Josephson array at offset charge 1/4 on the chain: moment bootstrap

On the infinite chain, each site has a phase θ and an integer charge n = −i∂/∂θ. A site has 2 neighbours. With ν = n − 1/4 and θ_ij = θ_i − θ_j,
H = ½ Σ ν_i² − (1/8) Σ_⟨ij⟩ cos θ_ij.
Bound the ground-state energy per site, e.

Bounds and proved ranges are rounded outwards (lower ends down, upper ends up). Gaps come from the rounded bounds.

A first lower bound is an uncertainty relation. Let C + iS = (1/8) Σ_j exp i(θ − θ_j) around a site, so that C² + S² ≤ 1/16. For A = ν − i(0.9)S, A†A ≥ 0 reads ν² ≥ 0.9C − 0.81S². A site's energy is at least ½ν² − ½C ≥ 0.405C² − 0.05C − 0.0253125, so e ≥ −0.027. Using instead ν² ≥ 1/16 and C ≤ 1/4 gives −3/32.

Trial states give the upper bounds 1/32 from mean-field theory, which has n = 0; 0.025411 from a product of clusters of 4 sites; 0.026998, 0.023455, 0.023455 and 0.023455 from matrix-product states of bond dimension 2, 4, 8 and 12.

The bootstrap works with the moments of a large periodic lattice's ground state, which stays a ground state when averaged over the space group, complex conjugation and the global phase. Let 1 be a neighbour of site 0, with a prime for another such neighbour, and average over the choices. Products are Weyl-ordered. Then
e = ½⟨ν²⟩ − (1/8)⟨cos(θ₀ − θ₁)⟩.
Minimizing this under constraints that the ground state obeys gives a lower bound. For any operators O, the matrix ⟨O†O′⟩ is positive (positivity), and ⟨[H, O]⟩ = 0 (stationarity). As no O can lower the energy, the matrix G(O, O′) = ½⟨O†[H, O′] + O′†[H, O]⟩ is positive too (stability). For example,
⟨[H, ν₀ exp i(θ₀ − θ₁)]⟩ = −1/16 − (1/16)⟨cos(θ₁ − θ₁′)⟩ − ⟨ν₀ν₁ cos(θ₀ − θ₁)⟩ + ⟨ν₀² cos(θ₀ − θ₁)⟩ + (1/16)⟨cos(2θ₀ − 2θ₁)⟩ + (1/16)⟨cos(2θ₀ − θ₁ − θ₁′)⟩ = 0
G(exp(iθ), exp(iθ)) = 1/2 + ⟨ν⟩
G(exp(−iθ), exp(−iθ)) = 1/2 − ⟨ν⟩
G(exp i(θ₀ − θ₁), exp i(θ₀ − θ₁)) = 1

The first rung is positivity for the operators 1, ν₀, and ν_j and exp ±iθ_0j for the 2 neighbours j of site 0. Later rungs add stationarity and stability, which grow with the moments in use, and these groups of operators (not counting any that the first rung has):
phases (15 operators): exp iθ within seven steps
far (24 operators): ν and exp iθ_ij on bonds with an end within four steps
two-step (6 operators): exp iθ_ik for two-step paths ijk that contain site 0
doubles (18 operators): exp 2iθ_ij on bonds with an end within two steps, and exp ±i(θ_ji + θ_jk) for paths ijk that contain site 0
kicks (76 operators): exp iθ_i times 1, ν_i, ν_j or exp iθ_ij, and adjoints, on the same bonds
currents (24 operators): ν_i exp ±iθ_ij there
integers: ⟨O†N(N − 1)O′⟩ is positive for phase factors O, as N = n₀ or n₀ + n_j is a whole number
Each dual certificate is checked in interval arithmetic. Its residual is controlled by a priori bounds from ⟨ν²⟩ ≤ 0.32, which holds because e is at most the energy of n = 0.

Each row keeps the earlier constraints. Where there was a choice, the first column shows the gap that each candidate would leave, and the best was taken. Gaps to 0.023455 are relative to the best trial state's gain over the state n = 0, which is 1/32 − 0.023455 = 0.007795.
gap if added | added | moments | largest matrix | e ≥ | gap | seconds (other candidates excluded)
– | first rung | 10 | 8 | −0.021033 | 571% | 0.01
phases 571%, far 532%, two-step 516%, doubles 456%, kicks 414%, currents 425%, integers 185%, stationarity 571%, stability 571% | integers | 29 | 8 | 0.009006 | 185% | 0.02
phases 169%, far 158%, two-step 108%, doubles 112%, kicks 18%, currents 26%, stationarity 148%, stability 185% | kicks | 151 | 38 | 0.022051 | 18% | 0.07
phases 18%, far 18%, two-step 15%, doubles 18%, currents 17%, stationarity 15%, stability 18% | stationarity | 151 | 38 | 0.022259 | 15% | 0.1
phases 15%, far 13%, two-step 12%, doubles 15%, currents 8.1%, stability 15% | currents | 188 | 38 | 0.022826 | 8.1% | 0.1
phases 8.1%, far 7.7%, two-step 5.6%, doubles 6.3%, stability 8.1% | two-step | 233 | 38 | 0.023017 | 5.6% | 0.1
phases 5.6%, far 5.0%, doubles 3.9%, stability 5.6% | doubles | 296 | 56 | 0.023153 | 3.9% | 0.2
phases 3.9%, far 3.3%, stability 3.9% | far | 474 | 80 | 0.023201 | 3.3% | 0.4
phases 3.3%, stability 3.3% | phases | 502 | 80 | 0.023201 | 3.3% | 0.4
– | stability | 672 | 80 | 0.023201 | 3.3% | 0.6
The last rung has 38 stationarity equations. Its gap is 403% without integers, 10% without currents, 5.7% without two-step, 5.5% without stationarity, 5.0% without doubles, 4.0% without kicks, 3.9% without far and still 3.3% without phases or without stability.

Some optimal moments of the first and last rungs follow. They are uncertified, and quantities at an optimum use their unrounded values. Extremizing a moment on the last rung, with the energy held below the best trial state's, proves a range for it. A dash marks a first-rung moment that isn't in e.
moment | first rung | last rung | proved range
⟨ν⟩ | – | −0.2489 | −0.2507 to −0.2447
⟨ν²⟩ | 0.0348 | 0.0798 | 0.0770 to 0.0828
⟨cos(θ₀ − θ₁)⟩ | 0.307 | 0.134 | 0.120 to 0.144
⟨ν₀ν₁⟩ | – | 0.0536 | 0.0513 to 0.0552
⟨cos(2θ₀ − 2θ₁)⟩ | – | −0.0001 | −0.004 to 0.014
The bounds leave open whether the mean charge ⟨n⟩ = ⟨ν⟩ + 1/4 is exactly 0. In all, 0.023201 ≤ e ≤ 0.023455. Fitted to the last rung's moments, the operator A ≈ ν₀ + 0.25 − 0.13i Σ_j sin θ_0j + 0.0061i Σ_j sin 2θ_0j has ⟨A†A⟩ = 0.00051 before rounding, against 0.080 for its first term alone, so its square is a nearly tight constraint.

With integers, kicks, stationarity, currents and two-step added, at other Josephson couplings:
factor | e ≥ | trial state's e | ⟨ν⟩
1/4 | 0.0307595 | 0.0307618 | −0.25001 to −0.24998
1/2 | 0.029266 | 0.029298 | −0.25012 to −0.24967
2 | −0.0085 | 0.0003 | −0.27 to 0.01
4 | −0.133 | −0.108 | −0.27 to 0.19